Klein–Gordon levels of a kaon bound to a uniformly charged Gd nucleus, from both sides

In the continuum in three dimensions (ħ = c = 1, unit mass), (E − V)²ψ = (1 − ∇²)ψ with V = −0.467(3 − r²/256)/32 for r < 16 and −0.467/r beyond. This models a fixed nucleus with Z = 64, with rounded parameters and no other forces, and mc² is taken as 493.7 MeV. Bound the lowest positive E for ℓ = 0, ℓ = 1 and ℓ = 2. Errors are relative to the binding energy 1 − E.

Bounds are rounded outwards (lower ones down, upper ones up). Errors come from the printed numbers.

In each sector, and for any φ(r), completing a square gives 1 − ∇² ≥ M = 1 + φ′ + (2ℓ + 2)φ/r − φ². A solution needs (E − V)² ≥ M somewhere, and V ≤ 0, so E ≥ inf L with L = V + √M. From above, a trial energy E < 1 is at or above the level once ⟨(E − V)²⟩ ≥ 1 + ⟨p²⟩ in some state, so any reduced radial function u gives E ≤ ⟨V⟩ + √(1 + ⟨p²⟩ − ⟨V²⟩ + ⟨V⟩²). From a simple start, and with coefficients from convex optimization, each step adds the term that does best and can be rounded and proved in interval arithmetic, with near ties going to the shorter formula. A few of the others, picked by rank, are compared with it, using unrounded and uncertified optima. The tables give L at a few radii, the lower bound's error, and the time to round and prove it. Errors are measured from the middle of a validated node count's interval.

Take ℓ = 0. As V ≥ −0.467/r, N = ½ + √(0.25 − 0.218089) ≈ 0.678637 gives E ≥ N/√(N² + 0.218089) ≥ 0.823 (528%).
1. With φ = 0.1, M = 0.2/r + 0.99 and L ≥ 0.9668, tightest at r ≈ 9.6.
2. Adding r/√(400 + r²) removes 81% of the error. That gain would be 97% as large with r e^(−0.02r) and 37% with e^(−0.02r). The constant drops out. With φ = 0.23r/√(400 + r²), M = 1 + 0.69/√(400 + r²) − 0.0529r²/(400 + r²) − 0.23r²/(400 + r²)^(3/2) and L ≥ 0.97087, tightest at r ≈ 11.
A node count gives 0.97180776 < E < 0.97180777.
step | L(2) | L(6.3) | L(11) | L(17) | L(30) | error | time
1 | 1.0005 | 0.9693 | 0.9672 | 0.9734 | 0.9828 | 18% | 20 ms
2 | 0.97315 | 0.97196 | 0.97089 | 0.97274 | 0.97342 | 3.3% | 60 ms
u = r e^(−0.12r) has ⟨p²⟩ = 9/625 = 0.0144, ⟨V⟩ ≈ −0.03408 and ⟨V²⟩ ≈ 0.00123, so the root is about 1.00714 and E ≤ 0.9731 (4.6%). u = r e^(−0.282√(r² + 625)) has ⟨p²⟩ ≈ 0.01439324, ⟨V⟩ ≈ −0.03533858 and ⟨V²⟩ ≈ 0.00128898, so the root is about 1.00715097 and E ≤ 0.9718124 (0.016%). The Schrödinger level, near 0.9718533 with its rest mass, is too high by about 0.16%.

Take ℓ = 1. As V ≥ −0.467/r, N = ½ + √(2.25 − 0.218089) ≈ 1.92545 gives E ≥ N/√(N² + 0.218089) ≥ 0.9718 (50%).
1. With φ = 0.15, M = 0.6/r + 0.9775 and L ≥ 0.9775, tightest at r ≈ 14.
2. Adding r e^(−0.2r) removes 89% of the error. That gain would be 72% as large with e^(−0.1r). With φ = 0.1828 − 0.061r e^(−0.2r), M = 0.7312/r + 0.96658416 − 0.305e^(−0.2r) + 0.0345016r e^(−0.2r) − 0.003721r²e^(−0.4r) and L ≥ 0.98075, tightest at r ≈ 13 and 33.
A node count gives 0.9811436 < E < 0.9811437.
step | L(6) | L(11) | L(16) | L(23) | L(30) | error | time
1 | 0.9963 | 0.9790 | 0.9783 | 0.9815 | 0.9832 | 19% | 20 ms
2 | 0.98140 | 0.98085 | 0.98114 | 0.98124 | 0.98080 | 2.1% | 90 ms
u = r² e^(−0.14r) has ⟨p²⟩ = 0.0196, ⟨V⟩ ≈ −0.027989 and ⟨V²⟩ ≈ 0.000857, so the root is about 1.009716 and E ≤ 0.98173 (3.1%). u = r² e^(−0.195√(r² + 225)) has ⟨p²⟩ ≈ 0.0198899, ⟨V⟩ ≈ −0.0287072 and ⟨V²⟩ ≈ 0.0008823, so the root is about 1.0098672 and E ≤ 0.981160 (0.087%).

Take ℓ = 2. As V ≥ −0.467/r, N = ½ + √(6.25 − 0.218089) ≈ 2.95599 gives E ≥ N/√(N² + 0.218089) ≥ 0.98774 (6.9%).
1. With φ = 0.156, M = 0.936/r + 0.975664 and L ≥ 0.98774, tightest at r ≈ 16 and ∞.
2. Adding r e^(−0.5r) removes 15% of the error. That gain would be 76% as large with e^(−0.1r). With φ = 0.155 − 0.18r e^(−0.5r), M = 0.93/r + 0.975975 − 1.26e^(−0.5r) + 0.1458r e^(−0.5r) − 0.0324r²e^(−r) and L ≥ 0.98786, tightest at r ≈ 19 and ∞.
A node count gives 0.98852986 < E < 0.98852987.
step | L(9) | L(16) | L(24) | L(34) | L(50) | error | time
1 | 0.99991 | 0.98775 | 0.98785 | 0.98786 | 0.98785 | 6.9% | 30 ms
2 | 0.99986 | 0.98790 | 0.98788 | 0.98793 | 0.98794 | 5.8% | 70 ms
u = r³ e^(−0.14r) has ⟨p²⟩ = 0.0196, ⟨V⟩ ≈ −0.021077 and ⟨V²⟩ ≈ 0.000501, so the root is about 1.009724 and E ≤ 0.98865 (1.0%). u = r³ e^(−0.158√(r² + 144)) has ⟨p²⟩ ≈ 0.01918053, ⟨V⟩ ≈ −0.02098520 and ⟨V²⟩ ≈ 0.00048970, so the root is about 1.00952029 and E ≤ 0.9885351 (0.046%).

Without the node counts, the best bounds above put the steps from one of these levels to the next between 4.41 and 5.09 MeV, and between 3.30 and 3.85 MeV.